Band bottom of a body-centred cubic array of quantum dots with space group I4̄3d

A particle in the infinite continuum has H = −∇²/(4π²) + V. The cell is spanned by perpendicular vectors of length 1, with the extra translation (1/2, 1/2, 1/2). With centres in fractional coordinates, V = −8 in balls of radius 0.19 centred at (0.05, 0.05, 0.05), (0.05, 0.95, 0.45), (0.2, 0.3, 0.7), (0.2, 0.7, 0.8), (0.3, 0.3, 0.3), (0.3, 0.7, 0.2), (0.45, 0.05, 0.95) and (0.45, 0.95, 0.55); and V = 0 elsewhere. Bound its least energy E₀.

Bounds are rounded outwards (lower ones down, upper ones up), and each term in a sum's upper bound is rounded up. Percentage widths come from the printed numbers.

The balls fill f = 16×(4π/3)×0.19³ ≈ 0.4597 of the cell. So ⟨V⟩ ≈ −3.678, its variance is σ² ≈ 15.90, and −8 ≤ E₀ ≤ −3.67. Wave vectors are listed in the reciprocal basis, so exp(2πi G·r) is periodic for integers G = (h, j, l) with h + j + l even, and |G|² = h² + j² + l². The ground state is periodic, and every wave but the constant has kinetic energy t = |G|² ≥ 2. Temple's bound fails, since 2 − 8 doesn't exceed ⟨V⟩. Capping all those t at 2 lowers H to 2 + V minus 2 times the projector on the constant. So E is a lower bound if 2 + V − E is positive, with harmonic mean at least 2. At E = −7.05 that mean is 1/(0.4597/1.05 + 0.5403/9.05) ≈ 2.010.

The Fourier coefficients are V(G) = V f F S, where F = 3(sin x − x cos x)/x³ at x = 2π|G| × radius, and S is the mean of exp(−2πi G·r) over the centres. Let w sum |V(G)|² over a set of equivalent G, so that by Parseval the w total σ². Among the first shells, it vanishes for (1, 1, 0), (2, 0, 0) and (2, 2, 2). Off the constant, H ≥ t − 8, so by the Schur complement any E below −6 with Σ w/(t − 8 − E) ≤ ⟨V⟩ − E is a lower bound. Try E = −6.01, with F and w calculated from unrounded values:

G | count | t | x | F | S | w | w/(t − 1.99) ≤
(2, 1, 1) | 24 | 6 | 2.92 | 0.368 | −0.173 − 0.238i | 3.806 | 0.950
(2, 2, 0) | 12 | 8 | 3.38 | 0.238 | 0.655 | 3.930 | 0.654
(3, 1, 0) | 24 | 10 | 3.78 | 0.137 | −0.476i | 1.370 | 0.172
(3, 2, 1) | 48 | 14 | 4.47 | 0.004 | −0.173 + 0.238i | 0.000854 | 0.001
(4, 0, 0) | 6 | 16 | 4.78 | −0.036 | 0.309 | 0.00991 | 0.001

The remaining 6.78, or 43% of σ², has t ≥ 18 and adds at most 0.424. The total, 2.202, is under ⟨V⟩ − E ≥ 2.332, so E₀ ≥ −6.01, which beats −7.05.

In real space, cut out a ball of radius 0.206 around each dot, with a free (Neumann) wall, which can only lower the energy. These don't overlap, and H ≥ 0 between them. At E = −6.52 the radial solution sin(qr)/r has q ≈ 7.644, no node, and u′/u ≈ −4.35 at r = 0.19. The outer solution, with decay rate 16.04 and no slope at the wall, has the lower value −4.37 there. Joined, they make a positive u with Hu ≥ Eu, so E₀ ≥ −6.52, which is no better than −6.01.

Now keep all waves below t = Λ, and write [g] for a function's matrix in them. Schur's bound subtracts ([V²] − [V]²)/(Λ − 8 − E) from [V]. Capping the kinetic energy at Λ replaces [V] by [1/(Λ + V − E)]⁻¹ − Λ + E, since a positive g is at least [1/g]⁻¹. Either way, E is a lower bound if t plus that matrix has no eigenvalue below E.

waves | Λ | Ritz (upper) | Schur | capped | width/(⟨V⟩ − E₀) | time
1 | 2 | −3.67 | −9.00 | −7.05 | 251% | 3 ms
13 | 4 | −3.67 | −7.83 | −6.33 | 198% | 4 ms
55 | 10 | −4.67 | −5.82 | −5.39 | 54% | 10 ms
141 | 18 | −4.95 | −5.24 | −5.19 | 18% | 56 ms
381 | 34 | −5.012 | −5.103 | −5.092 | 6.0% | 0.5 s
959 | 62 | −5.022 | −5.062 | −5.059 | 2.8% | 7.0 s

So −5.059 ≤ E₀ ≤ −5.022. The table's percentages take ⟨V⟩ − E₀ as 1.344. From 141 waves on, the width falls about as Λ^−1.5. The Ritz state has kinetic energy 1.1, and 77% of its weight in the balls, which fill 46%.

Second-order perturbation theory has Σw/t ≈ 0.634 + 0.491 + 0.137 + 6×10⁻⁵ + 0.001, plus at most 0.377. Its energy, in [−5.32, −4.94], isn't placed on either side of E₀ by these bounds.

At other strengths:

V scaled by | ⟨V⟩ | capped, one wave | E₀ from 381 waves
−1 | 3.68 | 0.79 | [2.444, 2.539]
0.25 | −0.92 | −1.36 | [−1.014, −1.007]
1 | −3.68 | −7.05 | [−5.092, −5.012]
4 | −14.71 | −30.96 | [−27.19, −26.83]